Stark shift of 2-nitropropane at 50 kV/cm

Treat 2-nitropropane (SMILES CC(C)[N+](=O)[O-]), with the dihedral O–N–C–H near 0°, as a rigid rotor with principal axes a, b and c, ignoring nuclear spin and any torsion or inversion (whose tunnelling can average away a component of a real dipole). Its calculated dipole (B3LYP/def2-SVPD) is 3.82 D along the a axis and 0.96 D along the c axis. With no angular momentum about the field, a state is a function of the field's direction n = (x, y, z) in the frame (a, b, c). In GHz, with its rounded rotational constants, a coupling of 0.5034 per D·kV/cm and L = −i n×∇ on the unit sphere,

H = 5.13 L_x² + 2.88 L_y² + 2.69 L_z² − 96.2x − 24.2z.

Bound its lowest eigenvalue E, and how well 50 kV/cm orients the dipole. All claims are about this model, not about experiment.

Bounds, including derived ones and any figure marked "at least", are rounded outwards (lower ones down, upper ones up), and the field term's minimum is rounded down. Gaps and percentages come from the printed bounds.

The field term alone gives E ≥ −99.1972. To use the kinetic energy, take Barta's bound E ≥ min Hψ/ψ with ψ = exp(k·n). The linear part of this local energy is (5.57k_x − 96.2)x + (8.01k_z − 24.2)z, when k_y = 0, and the rest is −5.13(n×k)_x² − 2.88(n×k)_y² − 2.69(n×k)_z². Cancelling the linear part, with k ≈ (17.3, 0, 3.02), proves E ≥ −886, worse than before. The better choice k = (3.8, 0, 0.872) has

Hψ/ψ ≈ −75.034x − 17.2153z − 2.1899x² + 19.0863xz − 42.7444y² − 41.5872z².

Add 43.781(x² + y² + z² − 1), which is zero, and complete the squares:

41.59(x + 0.2295z − 0.902)² + 1.037y² + 0.004099(z + 0.1752)² − 77.6231.

Done in exact fractions, this gives E ≥ −77.624.

From above, k = (4.07, 0, 0.93) has |⟨n⟩| = coth 2|k| − 1/(2|k|) = 0.8802368, with |k| = 4.174901, and energy (0.8802368/4.174901)(2.785·4.07² + 4.005·0.93² − 96.2·4.07 − 24.2·0.93). Hence E ≤ −76.839.

For a convergent ladder, keep the spherical harmonics up to J, and within the rest replace the field term by its minimum, about −99.1972. That lowers H and leaves only shell J + 1 coupled; higher shells lie above 2.69(J + 2)(J + 3) − 99.1972. At J = 0 the coupled levels solve E = −96.2²/[3(−93.63 − E)] − 24.2²/[3(−91.19 − E)], the rest of shell 1 lies at −91.38, and the bound is the least of all these.

J | lower | Ritz (upper) | gap/|E| | time
0 | −121 | 0 | 157% | 4 ms
1 | −112 | −54 | 75% | 5 ms
2 | −98 | −70 | 36% | 6 ms
3 | −82.8 | −75.4 | 9.6% | 6 ms
4 | −77.30 | −76.65 | 0.85% | 7 ms
5 | −76.885 | −76.843 | 0.055% | 8 ms
6 | −76.8639 | −76.8617 | 0.0029% | 10 ms
7 | −76.862970 | −76.862895 | 9.8×10⁻⁵% | 10 ms
8 | −76.862945 | −76.862942 | 3.9×10⁻⁶% | 20 ms

So the exponentials miss E by 0.99% from below and 0.031% from above, and the ladder passes them at J = 4 and J = 5. Second-order perturbation theory, −(96.2²/5.57 + 24.2²/8.01)/3 = −578, is too low by at least 500. Harmonic libration about the field, with quanta 23.72 and 23.90, gives half their sum less 99.1972, or −75.39, too high by at least 1.4. Taken alone, the dipole along a gives [−74.470, −74.469] and the dipole along c gives [−12.416, −12.415]; their sum is too low by at least 10.

E is concave in the field, and its slope against the relative field is −√(96.2² + 24.2²)⟨cos⟩, for the angle between dipole and field. At 49.5 and 50.5 kV/cm it is at least −75.99043 and −77.73606, against at most −76.86294 midway. So (−75.99043 + 76.86294)/0.01 ≤ √(96.2² + 24.2²)⟨cos⟩ ≤ (−76.86294 + 77.73606)/0.01, and for 2-nitropropane ⟨cos⟩ lies in [0.87957, 0.88019]. The last Ritz state has ⟨n⟩ = (0.858, 0, 0.196), uncertified, for a dipole along (0.97, 0, 0.244). The next eigenvalue of this H, 5.57 above E without a field, lies in [−51.07208, −51.07204] by the last row's matrices, which is 25.7908 to 25.7910 above it.

Gaps and ratios use the printed bounds unless stated. Intermediate decimals and uncertified values are each rounded from full precision. The comparisons with E use the table's best bounds, which are tighter than the worked exponentials'.